Choosing N-representability conditions beyond P, Q and G: 6 electrons in 6 orbitals of the cation FC1[CH+]OO1

The cation C₂H₂FO₂⁺ (SMILES FC1[CH+]OO1, with its heavy atoms numbered from the left). Bond lengths in Å: C3–O4 1.26; O4–O5 1.36; C3–H7 1.09. We keep 6 electrons in 6 localized RHF/6-31G orbitals, and freeze the other 32. Filled in the mean field: 1 = σ(O4–O5), 2 = σ(C3–H7), 3 = π(C3–O4). Empty: 4 = π*(C3–O4), 5 = σ*(O4–O5), 6 = σ*(C3–H7).

H = Σ h_pq E_pq + ½ Σ (pq|rs)(E_pq E_rs − δ_qr E_ps), where E_pq = a_p†a_q + b_p†b_q, and a and b annihilate up and down electrons. Our bounds are for this finite model, defined by these rounded integrals, with h_pq = h_qp, (pq|rs) = (qp|rs) = (rs|pq) and all others zero. Repulsion integrals under 6 were replaced by their mean field. All energies are in millihartree.
h11 = −3659, h22 = −3001, h33 = −3338, h44 = −2729, h55 = −2632, h66 = −1997, h12 = 109, h13 = −14, h14 = −6, h15 = −414, h16 = −34, h23 = 2, h25 = 20, h26 = −234, h34 = 215, h45 = 3, h46 = 5, h56 = 8
(11|11) = 769, (11|22) = 258, (11|33) = 556, (11|44) = 394, (11|55) = 712, (11|66) = 248, (22|22) = 716, (22|33) = 337, (22|44) = 484, (22|55) = 243, (22|66) = 652, (33|33) = 653, (33|44) = 485, (33|55) = 502, (33|66) = 314, (44|44) = 555, (44|55) = 365, (44|66) = 440, (55|55) = 731, (55|66) = 233, (66|66) = 668
(13|13) = 31, (14|14) = 10, (15|15) = 223, (23|23) = 10, (24|24) = 47, (26|26) = 156, (34|34) = 134, (35|35) = 19, (45|45) = 8, (46|46) = 24
(11|12) = −16, (11|13) = 6, (11|14) = 6, (11|15) = 47, (11|16) = 33, (11|25) = −18, (11|26) = 42, (11|34) = −132, (11|56) = 6, (22|12) = 9, (22|15) = 38, (22|16) = −19, (22|25) = 24, (22|26) = 31, (22|34) = 94, (33|12) = −17, (33|15) = 157, (33|16) = 15, (33|25) = −9, (33|26) = 62, (33|34) = −134, (33|56) = 15, (44|12) = −8, (44|15) = 77, (44|25) = 6, (44|26) = 109, (44|34) = 36, (44|56) = 12, (55|12) = −11, (55|13) = 6, (55|15) = −31, (55|16) = 31, (55|25) = −18, (55|26) = 38, (55|34) = −116, (66|12) = 11, (66|15) = 34, (66|16) = −22, (66|25) = 21, (66|26) = −34, (66|34) = 80
(12|15) = −10, (12|26) = −9, (12|34) = 6, (13|14) = −16, (13|35) = 23, (13|45) = −14, (14|35) = −13, (14|45) = 8, (15|26) = 7, (15|34) = −67, (15|56) = 18, (16|26) = 8, (16|34) = −12, (23|24) = 21, (23|36) = 6, (23|46) = 13, (24|36) = 13, (24|46) = 30, (25|34) = 10, (26|34) = 30, (26|56) = 9, (35|45) = −12, (36|46) = 10

How cheaply can we bound the energy E of the lowest singlet to within 3? The variational 2-RDM (two-electron reduced density matrix) lower bound, or bootstrap, is a semidefinite program. Its unknowns are the one- and two-body moments (expectation values), and it minimizes ⟨H⟩ under conditions that the true state meets. The moments that it finds, the minimizer, need not be those of any state. They can be taken real, and averaged over spin rotations. We start with the sum rules ⟨N⟩ = 6, ⟨E_pq N⟩ = 6⟨E_pq⟩ and ⟨S²⟩ = 0, and with ⟨O†O⟩ ≥ 0 for every O that removes two electrons (the P condition), adds two (Q) or moves one (G). At each step we try further conditions, going on to larger ones, up to a limit, if none gains much. We shortlist them by their results, and from that list keep the cheapest that meets the target, or else the cheapest that gains at least three quarters as much as the best.

For orbital 1, say, α1 = a1†a1, β1 = b1†b1, α1′ = 1 − α1, n1 = E11, m1 = 2 − n1, S1 is its spin, and z1, s1 and d1 project on zero, single and double occupation. A configuration lists the number of electrons in each orbital. The upper bound comes from a truncated configuration-interaction (CI) trial state, here CI in the configurations 222000, 220200, 022020, 202002, 221100, 121110, 211101, 202200, 020220, 120210, 200202 and 211110, at −13405.22. Its main configurations, with their weights rounded down, are 222000 95.0%, 220200 1.7%, 022020 1.3%, 202002 0.63%, 121110 0.42%, 221100 0.41%. We build several such states with the help of full CI, which is affordable here, and pick one with a small error. Full CI also guides the search, by showing how much is left to gain. Numbers are computed in floating point unless they are called proved. Proved bounds are rounded outwards. Unproved energies and gains can be off by 1 in their last digit, as we round them so that they add up. Working uses the printed numbers, an expectation value given without working uses the unrounded moments, and a 0 may be a small number rounded.

Step 1. P, Q and G give −13414.42, which leaves a gap of 9.20. We show a few of the moments, rounded, in units of 10⁻⁴. We mostly pick ones that differ a lot from the trial state's, or that a test below depends on.
moment | meaning | trial state | minimizer
z2 | σ(C3–H7) empty | 74 | 102
m2n4 | holes in σ(C3–H7) times electrons in π*(C3–O4) | 59 | 268
m2n5 | holes in σ(C3–H7) times electrons in σ*(O4–O5) | 1 | 250
m2n6 | holes in σ(C3–H7) times electrons in σ*(C3–H7) | 271 | 384
n4n5 | electrons in π*(C3–O4) times electrons in σ*(O4–O5) | 59 | 361
S2·S4 | spin correlation of σ(C3–H7) and π*(C3–O4) | 2 | 21
E62² | a pair from σ(C3–H7) to σ*(C3–H7) | −1580 | −1822
Against the trial state, the minimizer changes the terms of H that move no electrons by +12.3. Among the others, it saves most on moving a pair from σ(C3–H7) to σ*(C3–H7) (−3.8), then a pair from σ(O4–O5) to σ*(O4–O5) (−3.4), then a pair from π(C3–O4) to π*(C3–O4) (−3.2).
With K = n4 + n5 + n6 electrons excited, ⟨K(K − 1)⟩/⟨K⟩ would be 1 for double excitations alone. It is 1.00 in the trial state and 1.90 in the minimizer, whose excitations come in larger bunches.

Erdahl's T1 condition is ⟨O†O + OO†⟩ ≥ 0 for any sum O of products of three annihilators. The three-body terms cancel. T2 is like T1, but for products of a creator followed by two annihilators. The negative eigenvalues of the whole T1 matrix, over spin orbitals, add up to −1765 in those units, with most weight on products of the orbitals 135 (19%), 246 (19%), 134 (10%) and 256 (8%). Those of T2 add up to −8345, led by 3†26 (5%), 4†15 (5%), 4†34 (3%) and 5†34 (3%).

To find the numbered tests, we scan thousands of simple inequalities at the minimizer, and pick a few that it breaks, favouring short ones with a large estimated gain. For contrast, we sometimes add one that it meets.

(1) An odd number of electrons in σ(C3–H7), π*(C3–O4) and σ*(C3–H7) leaves a net spin. With Y = m2 − n4 − n6 + 1 and T = S2 − S4 − S6, Y + 2Tz is odd, so its square is at least 1, and averaging over rotations gives 3Y² + 4T² ≥ 3.
⟨Y²⟩ = ⟨1 + 3 m2 − n4 − n6 + 2 z2 + 2 d4 + 2 d6 − 2 m2n4 − 2 m2n6 + 2 n4n6⟩ = 10000 + 3(219) − 596 − 196 + 2(102) + 2(241) + 2(93) − 2(268) − 2(384) + 2(100) = 9633
⟨T²⟩ = ⟨¾ s2 + ¾ s4 + ¾ s6 − 2 S2·S4 − 2 S2·S6 + 2 S4·S6⟩ = ¾(16) + ¾(113) + ¾(10) − 2(21) − 2(−5) + 2(−11) ≈ 50
⟨3Y² + 4T² − 3⟩ = 3(9633) + 4(50) − 30000 = −901, which is impossible. The trial state gives 21.5.

(2) The spin of π*(C3–O4) can couple to σ(C3–H7) only while that holds one electron, and S2·S4 is −¾ in a singlet and ¼ in a triplet. So S2·S4 ≤ ¼ s2.
⟨¼ s2 − S2·S4⟩ = ¼(16) − 21 = −17, which is impossible. The trial state gives 1.6.

T2′ extends T2 by letting each of its two squares add its own single annihilators, on any of the same orbitals, to O. Braces limit O to some orbitals. Three sets in braces give the orbitals for each of O's three factors. Doublet or quartet limits O to that spin. We can ask that a few orbitals have a positive reduced density matrix, with only the electron numbers and spins that the other orbitals can complete. Its higher moments are new unknowns, shared with any other condition on those orbitals.
A condition's cost is its number of Lagrange multipliers: one for an equation or inequality, and r(r + 1)/2 for each spin block with r rows, which makes 2034 for P, Q and G. Its least eigenvalue is that of its matrix at the current minimizer, in the moments' units, with a row for each distinct product of operators. Its gain is the rise in the bound when we add it and solve again. A density matrix has a row for each allowed state. Higher moments are chosen to make the least eigenvalue as large as possible, even where kept conditions share them.
To search for good orbitals for a type of condition, we estimate the gains of many choices, solve with up to three of the most promising, and list the best. Other candidates may just take the orbitals of a numbered test. In all we solve with 14 conditions, and list 8.
condition | cost | least eigenvalue | gain
density matrix of {2,4} | 15 | −8.5 | 0.29
(2) for every choice of orbitals | 30 | – | 0.42
quartet T2 on {2,3,6} | 45 | −50 | 1.63
(1) for every choice of orbitals | 60 | – | 1.23
density matrix of {2,4,6} | 105 | −3.1 | 2.59
T1 on {2,6}{3,4}{2,5,6} | 157 | −63 | 2.50
density matrices of {2,3,6} and {2,4,6} | 210 | −4.2 | 2.63
T2′ on {3,4}†{1}{1,2,5} | 220 | −50 | 1.69
We keep the density matrix of {2,4,6}, and the gap falls to 6.61.

Step 2.
moment | meaning | trial state | minimizer
d6 | σ*(C3–H7) doubly occupied | 64 | 82
m1n5 | holes in σ(O4–O5) times electrons in σ*(O4–O5) | 597 | 689
m2n5 | holes in σ(C3–H7) times electrons in σ*(O4–O5) | 1 | 187
n4n5 | electrons in π*(C3–O4) times electrons in σ*(O4–O5) | 59 | 255
E51² | a pair from σ(O4–O5) to σ*(O4–O5) | −2313 | −2457
⟨K(K − 1)⟩/⟨K⟩ is 1.61, against 1.00 in the trial state.

The negative eigenvalues of T1 add up to −1164, led by 135 (13%), 246 (10%), 145 (8%) and 236 (8%). Those of T2 add up to −5698, led by 4†15 (4%), 3†15 (3%), 5†34 (3%) and 5†15 (3%).

(3) Let T = S1 + S3 + S6, the spin of σ(O4–O5), π(C3–O4) and σ*(C3–H7), and X = s3 − s1 − s6. If just 3 is singly occupied, X = 1 and a spin is left over, so T² ≥ ¾. Otherwise X ≤ 0. So T² ≥ ¾X.
⟨T² − ¾X⟩ = ⟨(3/2) s1 + (3/2) s6 + 2 S1·S3 + 2 S1·S6 + 2 S3·S6⟩ = (3/2)(34) + (3/2)(16) + 2(−14) + 2(−14) + 2(1) = 21, so it holds. The trial state gives 55.

(4) An odd number of electrons in σ(O4–O5), π*(C3–O4) and σ*(O4–O5) leaves a net spin. With Y = m1 + n4 − n5 − 1 and T = S1 + S4 + S5, Y + 2Tz is odd, so 3Y² + 4T² ≥ 3.
⟨Y²⟩ = ⟨1 − m1 − n4 + 3 n5 + 2 z1 + 2 d4 + 2 d5 + 2 m1n4 − 2 m1n5 − 2 n4n5⟩ = 10000 − 361 − 572 + 3(373) + 2(163) + 2(220) + 2(165) + 2(217) − 2(689) − 2(255) = 9828
⟨T²⟩ = ⟨¾ s1 + ¾ s4 + ¾ s5 + 2 S1·S4 + 2 S1·S5 + 2 S4·S5⟩ = ¾(34) + ¾(133) + ¾(42) + 2(19) + 2(−24) + 2(−29) ≈ 89
⟨3Y² + 4T² − 3⟩ = 3(9828) + 4(89) − 30000 = −160, which is impossible. The trial state gives 8.7.

(5) W = S4·S6 − 3 S5·S6 vanishes unless σ*(C3–H7) has an unpaired electron. If only orbital 4 has one too, W ≥ −¾, and if only 5 has, W ≥ −¾. If both have, W is −½ in the quartet and ½ ± ½√13 in the doublets. So, rounding down, W ≥ −(11/8) s6.
⟨(11/8) s6 + S4·S6 − 3 S5·S6⟩ = (11/8)(16) + (−10) − 3(15) = −33, which is impossible. The trial state gives 9. Mixing in 33/42 ≈ 79% of the trial state would repair it, so alone it can close at most that much of the gap.

We solve with 15 conditions, and list 11.
condition | cost | least eigenvalue | gain
(5) alone | 1 | – | 0.04
T2′ on {4}†{1}{5} | 37 | −14 | 0.15
quartet T2 on {1,4,5} | 45 | −12 | 0.24
(4) for every choice of orbitals | 60 | – | 0.10
(3) for every choice of orbitals | 60 | – | 0.00
density matrix of {1,4,5} | 105 | −2.1 | 0.62
density matrix of {4,5,6} | 105 | −2.3 | 0.13
T1 on {1,3}{1,5}{3,4,5} | 130 | −30 | 1.14
density matrices of {2,3,6} and {2,4,6} | 210 | −0.23 | 0.04
density matrices of {1,2,6} and {1,4,5} | 210 | −3.1 | 1.30
density matrices of all pairs | 225 | −7.3 | 0.12
The last addition has cut the gain of the density matrices of {2,3,6} and {2,4,6} from 2.63 to 0.04. We keep T1 on {1,3}{1,5}{3,4,5}, and the gap falls to 5.47.

Step 3.
moment | meaning | trial state | minimizer
m2n5 | holes in σ(C3–H7) times electrons in σ*(O4–O5) | 1 | 193
m3n4 | holes in π(C3–O4) times electrons in π*(C3–O4) | 838 | 951
n5n6 | electrons in σ*(O4–O5) times electrons in σ*(C3–H7) | 0 | 149
E42² | a pair from σ(C3–H7) to π*(C3–O4) | −611 | −744
E62² | a pair from σ(C3–H7) to σ*(C3–H7) | −1580 | −1739
⟨K(K − 1)⟩/⟨K⟩ is 1.49, against 1.00 in the trial state.

The negative eigenvalues of T1 add up to −880, led by 246 (12%), 135 (11%), 236 (9%) and 145 (8%). Those of T2 add up to −4141, led by 3†26 (3%), 4†26 (3%), 4†15 (3%) and 2†24 (3%).

(6) This tests the amplitude for moving a pair from σ(C3–H7) to π*(C3–O4) with the T1 operators u = a3a4b4, v = a2b4a6 and w = a2b2a3, writing (u,v) for ⟨u†v + vu†⟩.
(u,u) = ⟨α3α4β4 + α3′α4′β4′⟩ = ⟨½ m3 + d4 − ½ m3n4⟩ = ½(535) + 215 − ½(951) = 7
(v,v) = ⟨α2β4α6 + α2′β4′α6′⟩ = ⟨½ m2 − ¼ m2n4 − ¼ m2n6 + ¼ n4n6 − ⅓ S2·S4 + ⅓ S2·S6 − ⅓ S4·S6⟩ = ½(211) − ¼(131) − ¼(346) + ¼(72) − ⅓(3) + ⅓(−4) − ⅓(−9) ≈ 4.9
(w,w) = ⟨α2β2α3 + α2′β2′α3′⟩ = ⟨1 − m2 − ½ m3 + z2 + ½ m2m3⟩ = 10000 − 211 − ½(535) + 97 + ½(117) = 9677
(u,v) = ⟨−a2†a6†a4a3⟩ = ⟨−⅙ E23E64 + ⅙ E63E24⟩ = −⅙(−22) + ⅙(4) ≈ 4.3
(u,w) = ⟨a4†b4†b2a2⟩ = ⟨½ E42²⟩ = ½(−744) = −372
(v,w) = ⟨a6†b4†b2a3⟩ = ⟨⅓ E42E63 + ⅙ E62E43⟩ = ⅓(−364) + ⅙(−630) ≈ −226
For O = 20u + 11v + w, (O,O) = 400(7) + 121(4.9) + 9677 + 440(4.3) + 40(−372) + 22(−226) ≈ −4890, which is impossible. The trial state gives 797.

A triangle inequality says that the probabilities of an occupation pattern on three spin orbitals and of its opposite have a nonnegative sum.
We solve with 29 conditions, and list 12.
condition | cost | least eigenvalue | gain
T1 on {2,6}{2,6}{3,4} | 39 | −13 | 0.41
quartet T2 on {2,3,4} | 45 | −12 | 0.08
density matrix of {1,2,6} | 105 | −2.2 | 0.58
T2′ on {4,6}†{6}{2,3} | 146 | −5.9 | 0.20
density matrices of {1,2,6} and {1,4,5} | 210 | −2.2 | 0.70
T1 on {2,3,4,6} | 220 | −16 | 0.71
density matrices of all pairs | 225 | −5.7 | 0.02
all triangle inequalities | 440 | −2.1 | 0.01
T2′ on {1,3,4}†{1}{1,4,5,6} | 541 | −14 | 0.35
T2′ on {2,5,6}†{2,6}{3,4} | 673 | −21 | 0.73
T1 on {1,2,3,4,6} | 875 | −19 | 1.33
T1 on {1,2,6}{2,5,6}{1,3,4,5,6} | 1312 | −34 | 1.56
We keep T1 on {1,2,3,4,6}, and the gap falls to 4.14.

Step 4.
moment | meaning | trial state | minimizer
m1m2 | holes in σ(O4–O5) times holes in σ(C3–H7) | 0 | 187
m2n5 | holes in σ(C3–H7) times electrons in σ*(O4–O5) | 1 | 208
m2n6 | holes in σ(C3–H7) times electrons in σ*(C3–H7) | 271 | 326
E51² | a pair from σ(O4–O5) to σ*(O4–O5) | −2313 | −2394
E62² | a pair from σ(C3–H7) to σ*(C3–H7) | −1580 | −1705
Against the trial state, the minimizer changes the terms of H that move no electrons by +8.8. Among the others, it saves most on moving a pair from σ(C3–H7) to σ*(C3–H7) (−2.0), then a pair from σ(O4–O5) to σ*(O4–O5) (−1.8), then two electrons from σ(O4–O5) and π(C3–O4) to π*(C3–O4) and σ*(O4–O5) (−1.5).
⟨K(K − 1)⟩/⟨K⟩ is 1.45, against 1.00 in the trial state.

The negative eigenvalues of T1 add up to −509, led by 135 (14%), 236 (11%), 145 (10%) and 246 (10%). Those of T2 add up to −2536, led by 5†15 (4%), 5†45 (4%), 5†35 (4%) and 4†15 (3%).

(7) This tests the amplitude for moving a pair from σ(C3–H7) to π*(C3–O4) with the T1 operators u = a2b2a6, v = a2b5a6 and w = a4b4a6.
(u,u) = ⟨α2β2α6 + α2′β2′α6′⟩ = ⟨½ n6 + z2 − ½ m2n6⟩ = 14
(v,v) = ⟨α2β5α6 + α2′β5′α6′⟩ = ⟨½ m2 − ¼ m2n5 − ¼ m2n6 + ¼ n5n6 − ⅓ S2·S5 + ⅓ S2·S6 − ⅓ S5·S6⟩ = 7
(w,w) = ⟨α4β4α6 + α4′β4′α6′⟩ = ⟨1 − n4 − ½ n6 + d4 + ½ n4n6⟩ = 9606
(u,v) = ⟨−b5†b2α2′ + b5†b2α6⟩ = ⟨−½ E52m2 + ⅓ E52n6 + ⅙ E62E56⟩ = −16
(u,w) = ⟨a4†b4†b2a2⟩ = ⟨½ E42²⟩ = −332
(v,w) = ⟨a4†b4†b5a2⟩ = ⟨½ E42E45⟩ = 7
For O = 20u + 19v + w, (O,O) = 400(14) + 361(7) + 9606 + 760(−16) + 40(−332) + 38(7) = −7441, which is impossible. The trial state gives 5916. So alone it can close at most 7441/13357 ≈ 56% of the gap.

We solve with 19 conditions, and list 11.
condition | cost | least eigenvalue | gain
(7) alone | 1 | – | 0.05
T1 on {6}{2,4}{2,4,5} | 42 | −15 | 0.08
density matrices of all pairs | 225 | −3.0 | 0.01
density matrices of {1,2,5}, {2,5,6} and {4,5,6} | 315 | −3.0 | 0.42
T1 on {1,6}{2,3,5}{2,3,5,6} | 423 | −17 | 0.30
density matrix of {1,2,5,6} | 860 | −1.7 | 0.98
quartet T2 on {1,2,4,5,6} | 1275 | −20 | 0.56
T2′ on {1,2,5}†{1,2,6}{2,5,6} | 1446 | −27 | 0.33
density matrices of {1,2,5,6} and {2,4,5,6} | 1720 | −1.7 | 1.04
all of T1 | 2695 | −24 | 1.20
T2′ on {1,2,3,4,5,6}†{1,2}{2,5,6} | 3546 | −25 | 0.48
We keep all of T1, and the gap falls to 2.94.

These four additions cost 3805, and meet the target. Leaving out each addition in turn would lose 0.03, 0.00, 0.00 and 1.20. So T1 on {1,2,3,4,6}, the costliest that the target can spare, could now be dropped, which would save 875 and leave a gap of 2.94. For comparison, P, Q and G would leave 2.97 with all of T1 at a cost of 2695, or 1.96 with all of T2′ at a cost of 30201.

For the conditions that we kept, the Lagrange multipliers write H as a constant plus terms with nonnegative expectation values (a sum-of-squares certificate, too long to print). Rounding them and the trial state, checking in exact arithmetic and rounding the result outwards proves −13408.17 ≤ E ≤ −13405.22.
Evaluating the certificate in the trial state shows where the remaining gap is, rounded so as to add up: 0.37 in P, 0.19 in Q, 1.52 in G, 0.02 in the density matrix of {2,4,6} and 0.84 in all of T1. The other conditions have under 0.01 each. Full CI gives −13407.03, so 1.81 of the gap is the trial state's own error.